Four electrons in a harmonic trap with a barrier, in one dimension

Four electrons (ħ = m = 1) move in the continuum on the whole line, in the potential v(x) = 0.125x² + 3 exp(−x²/0.25). They have the softened Coulomb repulsion w(r) = 2/√(r² + 0.25). E is the lowest singlet, and E′ the lowest triplet.

Bounds, including those on orbital energies and Onsager's cost, are rounded outwards (lower ones down, upper ones up). Gaps and the percentage recovered come from the printed numbers.

Cutting the line at ±8 with Neumann conditions can only lower E, and v ≥ 8.000 outside. With one, two, three or four electrons out there, their repulsion dropped and the rest bounded as below, the energy is at least 5.464 + 8.000 = 13.464, 2.207 + 2 × 8.000 = 18.207, 0.749 + 3 × 8.000 = 24.749 or 4 × 8.000 = 32.000. So a lower bound for |x| < 8 holds on the whole line, up to 13.464.

Inside the cuts, orbitals 1 to 6 have energies of at least 0.749, 0.833, 1.689, 1.857, 2.607, 2.866. Dropping w gives E ≥ 2 × 0.749 + 2 × 0.833 = 3.164.

Onsager: w is positive definite, so the four electrons with countercharges 0.8, 0.8, 0.8 and 0.8 at −3.25, −1.25, 1.25 and 3.25 have energy ≥ 0, self-terms included. In place of their repulsion, v gains 0.8w(|x + 3.25|) + 0.8w(|x + 1.25|) + 0.8w(|x − 1.25|) + 0.8w(|x − 3.25|), at a cost of ½(4 + 0.8² + 0.8² + 0.8² + 0.8²)w(0) + 1.28w(2) + 0.64w(2.5) + 1.28w(4.5) + 0.64w(6.5) ≤ 15.626. The new levels inside the cuts give E ≥ 2 × 4.876 + 2 × 4.945 − 15.626 = 4.016, recovering 14% of w's effect (about 6.14).

A preliminary trial state gives E ≤ 9.34. Bazley's inequality w ≥ P[P(w + c)⁻¹P]⁻¹P − c holds for any projection P and shift c > 0. If P keeps the orbital products with energy under the cutoff 9.34 + 6c, all others stay at or above 9.34, and a finite matrix gives the bound. Projected singly, the pairs in the orbitals (1,1,2,2), even or odd under exchange, would trade means for harmonic means:
pair | number | ⟨w⟩ | 1/⟨1/(w + 0.2)⟩ − 0.2
(1,1) even | 1 | 1.587 | 1.038
(1,2) odd | 3 | 1.564 − 0.893 ≈ 0.671 | 0.618
(1,2) even | 1 | 1.564 + 0.893 ≈ 2.457 | 2.036
(2,2) even | 1 | 1.568 | 0.968
First order is about 3.164 + 1.587 + 3 × 0.671 + 2.457 + 1.568 ≈ 10.789. The cutoff 10.54 keeps 449 singlets and gives 9.295. The best trial state's main configurations in the first eight orbitals have these uncertified weights.
orbitals | energy | in that matrix's lowest state | in the best trial state
(1,1,2,2) | 2 × 0.749 + 2 × 0.833 = 3.164 | 0.2445 | 0.2379
(1,1,2,4) | 2 × 0.749 + 0.833 + 1.857 = 4.188 | 0.1618 | 0.1601
(1,2,2,3) | 0.749 + 2 × 0.833 + 1.689 = 4.104 | 0.1348 | 0.1329
(1,2,2,5) | 0.749 + 2 × 0.833 + 2.607 = 5.022 | 0.0902 | 0.0904
(1,2,3,4) | 0.749 + 0.833 + 1.689 + 1.857 = 5.128 | 0.0722 | 0.0728
(1,1,2,6) | 2 × 0.749 + 0.833 + 2.866 = 5.197 | 0.0719 | 0.0721
(1,2,4,5) | 0.749 + 0.833 + 1.857 + 2.607 = 6.046 | 0.0435 | 0.0449
all others | – | 0.1811 | 0.1889

Rayleigh–Ritz with walls at ±8 gives upper bounds, and gaps are relative to w's effect, 6.14.
c | cutoff | Neumann states | lower | upper | gap | time
0.2 | 10.54 | 449 | 9.2951 | 9.3031 | 0.13% | 0.16 s
0.7 | 13.54 | 1408 | 9.2987 | 9.3019 | 0.052% | 1.1 s
At the fixed cutoff 10.54, c = 0.01 gives 9.2940, c = 0.1 gives 9.2946, c = 0.2 gives 9.2951 and c = 0.22 gives only the omitted states' 10.54 − 6 × 0.22 = 9.22. Altogether 9.2987 ≤ E ≤ 9.3019.

The same method encloses the other states.
state | bound without w (inside the cuts) | main orbitals and weight | lower | upper | minus E
lowest triplet | 4.020 | (1,1,2,3), 21% | 9.4441 | 9.4492 | [0.1422, 0.1505]
lowest quintet | 5.128 | (1,2,3,4), 61% | 9.6027 | 9.6052 | [0.3008, 0.3065]
The ratio of the quintet's excitation energy to the triplet's lies in [1.99, 2.16].

Other repulsions give:
w | E | E′ − E
0.2/√(r² + 0.25) | [3.9124, 3.9145] | [0.7800, 0.7837]
0.5/√(r² + 0.25) | [4.9803, 4.9861] | [0.6355, 0.6499]
1/√(r² + 0.25) | [6.607, 6.621] | [0.405, 0.436]
3/√(r² + 0.25) | [11.4189, 11.4201] | [0.0455, 0.0504]